Local energies for the Bose–Hubbard model on a triangle with three tails

The bonds ⟨ij⟩ are 1–2, 1–3, 1–4, 2–3, 2–5, 3–6. N bosons have H = −Σ t(bᵢ†bⱼ + bⱼ†bᵢ) + Σ U nᵢ(nᵢ − 1)/2. Enclose the lowest eigenvalue E₀ for
  (a) N = 2; t = 1; U = 3
  (b) N = 2; t = 1; U = 2
  (c) N = 2; t = 2 on 1–2, 1–3, 2–3 and 3 elsewhere; U = 20

Bounds are rounded outwards (lower ones down, upper ones up). Percentages come from the rounded numbers as printed.

(a) Use the symmetric wavefunction ψ of the N positions, labelled by the sites' occupations. A hop from a site with n bosons then carries a factor n. No off-diagonal element is positive, so by Perron–Frobenius some ground state is nonnegative and has every symmetry. Up to the site permutations (1 2 3)(4 5 6) and (1 2)(4 5), the amplitudes (with their weights) are ψ₁ on 200000 (3), ψ₂ on 110000 (6), ψ₃ on 100100 (6), ψ₄ on 100010 (12), ψ₅ on 000200 (3), ψ₆ on 000110 (6). The weight w counts the configurations that share an amplitude, times N!/Π nᵢ!. H is symmetric for the squared norm Σ wψ², and ⟨H⟩ = Σ wψ(Hψ)/Σ wψ². On the amplitudes, H acts as
  (Hψ)₁ = 3ψ₁ − 4ψ₂ − 2ψ₃
  (Hψ)₂ = −2ψ₁ − 2ψ₂ − 2ψ₄
  (Hψ)₃ = −ψ₁ − 2ψ₄ − ψ₅
  (Hψ)₄ = −ψ₂ − ψ₃ − ψ₄ − ψ₆
  (Hψ)₅ = −2ψ₃ + 3ψ₅
  (Hψ)₆ = −2ψ₄
The row sums are −3, −6, −4, −4, 1, −2, so E₀ ≥ −6 (Gershgorin).

For any positive ψ, the lowest level is a weighted average of the entry-by-entry ratios Hψ/ψ, as the overlap of ψ with that nonnegative ground state shows. So the least ratio is a lower bound (Barta), while ⟨H⟩ is an upper bound. ψ = (3, 4, 2, 2, 1, 1) gives Hψ = (−11, −18, −8, −9, −1, −4), with ratios of about −3.67, −4.5, −4, −4.5, −1, −4. The least gives E₀ ≥ −9/2 = −4.5, and ⟨H⟩ = (−99 − 432 − 96 − 216 − 3 − 24)/(27 + 96 + 24 + 48 + 3 + 6) = −145/34 ≤ −4.2647.

ψ = (11, 16, 7, 8, 2, 4) gives Hψ = (−45, −70, −29, −35, −8, −16), with ratios of about −4.09, −4.375, −4.14, −4.375, −4, −4. The least gives E₀ ≥ −35/8 = −4.375, and ⟨H⟩ = (−1485 − 6720 − 1218 − 3360 − 48 − 384)/(363 + 1536 + 294 + 768 + 12 + 96) = −4405/1023 ≤ −4.3059.

ψ = (41, 62, 26, 31, 8, 15) gives Hψ = (−177, −268, −111, −134, −28, −62), with ratios of about −4.32, −4.32, −4.27, −4.32, −3.5, −4.13. The least gives E₀ ≥ −134/31 ≥ −4.3226, and ⟨H⟩ = (−21771 − 99696 − 17316 − 49848 − 672 − 5580)/(5043 + 23064 + 4056 + 11532 + 192 + 1350) ≤ −4.3080.

Hence −4.3226 ≤ E₀ ≤ −4.3080, a gap of 0.34% of the trial energy's depth below the best unsymmetrized configuration (at 0). Numerically (uncertified) E₀ ≈ −4.3088, so the lower bound has 95% of the slack.

(b) Now
  (Hψ)₁ = 2ψ₁ − 4ψ₂ − 2ψ₃
  (Hψ)₂ = −2ψ₁ − 2ψ₂ − 2ψ₄
  (Hψ)₃ = −ψ₁ − 2ψ₄ − ψ₅
  (Hψ)₄ = −ψ₂ − ψ₃ − ψ₄ − ψ₆
  (Hψ)₅ = −2ψ₃ + 2ψ₅
  (Hψ)₆ = −2ψ₄
The row sums are −4, −6, −4, −4, 0, −2, so E₀ ≥ −6.

ψ = (3, 4, 2, 2, 1, 1) gives Hψ = (−14, −18, −8, −9, −2, −4), with ratios of about −4.67, −4.5, −4, −4.5, −2, −4. The least gives E₀ ≥ −14/3 ≥ −4.6667, and ⟨H⟩ = (−126 − 432 − 96 − 216 − 6 − 24)/(27 + 96 + 24 + 48 + 3 + 6) = −75/17 ≤ −4.4117.

ψ = (12, 16, 7, 8, 3, 4) gives Hψ = (−54, −72, −31, −35, −8, −16), with ratios of about −4.5, −4.5, −4.43, −4.375, −2.67, −4. The least gives E₀ ≥ −9/2 = −4.5, and ⟨H⟩ = (−1944 − 6912 − 1302 − 3360 − 72 − 384)/(432 + 1536 + 294 + 768 + 27 + 96) = −4658/1051 ≤ −4.4319.

ψ = (64, 85, 35, 40, 11, 18) gives Hψ = (−282, −378, −155, −178, −48, −80), with ratios of about −4.41, −4.45, −4.43, −4.45, −4.36, −4.44. The least gives E₀ ≥ −4.45, and ⟨H⟩ = (−54144 − 192780 − 32550 − 85440 − 1584 − 8640)/(12288 + 43350 + 7350 + 19200 + 363 + 1944) ≤ −4.4397.

Hence −4.45 ≤ E₀ ≤ −4.4397, a gap of 0.23% of the trial energy's depth below the best unsymmetrized configuration (at 0). Numerically E₀ ≈ −4.4398, so the lower bound has over 99% of the slack.

(c) Now
  (Hψ)₁ = 20ψ₁ − 8ψ₂ − 6ψ₃
  (Hψ)₂ = −4ψ₁ − 4ψ₂ − 6ψ₄
  (Hψ)₃ = −3ψ₁ − 4ψ₄ − 3ψ₅
  (Hψ)₄ = −3ψ₂ − 2ψ₃ − 2ψ₄ − 3ψ₆
  (Hψ)₅ = −6ψ₃ + 20ψ₅
  (Hψ)₆ = −6ψ₄
The row sums are 6, −14, −10, −10, 14, −6, so E₀ ≥ −14.

ψ = (3, 6, 3, 4, 1, 3) gives Hψ = (−6, −60, −28, −41, 2, −24), with ratios of about −2, −10, −9.33, −10.25, 2, −8. The least gives E₀ ≥ −41/4 = −10.25, and ⟨H⟩ = (−54 − 2160 − 504 − 1968 + 6 − 432)/(27 + 216 + 54 + 192 + 3 + 54) = −852/91 ≤ −9.3626.

ψ = (5, 13, 6, 9, 2, 6) gives Hψ = (−40, −126, −57, −87, 4, −54), with ratios of about −8, −9.69, −9.5, −9.67, 2, −9. The least gives E₀ ≥ −126/13 ≥ −9.6924, and ⟨H⟩ = (−600 − 9828 − 2052 − 9396 + 24 − 1944)/(75 + 1014 + 216 + 972 + 12 + 216) = −7932/835 ≤ −9.4994.

ψ = (31, 86, 37, 59, 8, 38) gives Hψ = (−290, −822, −353, −564, −62, −354), with ratios of about −9.35, −9.56, −9.54, −9.56, −7.75, −9.32. The least gives E₀ ≥ −564/59 ≥ −9.5594, and ⟨H⟩ = (−26970 − 424152 − 78366 − 399312 − 1488 − 80712)/(2883 + 44376 + 8214 + 41772 + 192 + 8664) ≤ −9.5286.

Hence −9.5594 ≤ E₀ ≤ −9.5286, a gap of 0.32% of the trial energy's depth below the best unsymmetrized configuration (at 0). Numerically E₀ ≈ −9.5293, so the lower bound has 98% of the slack.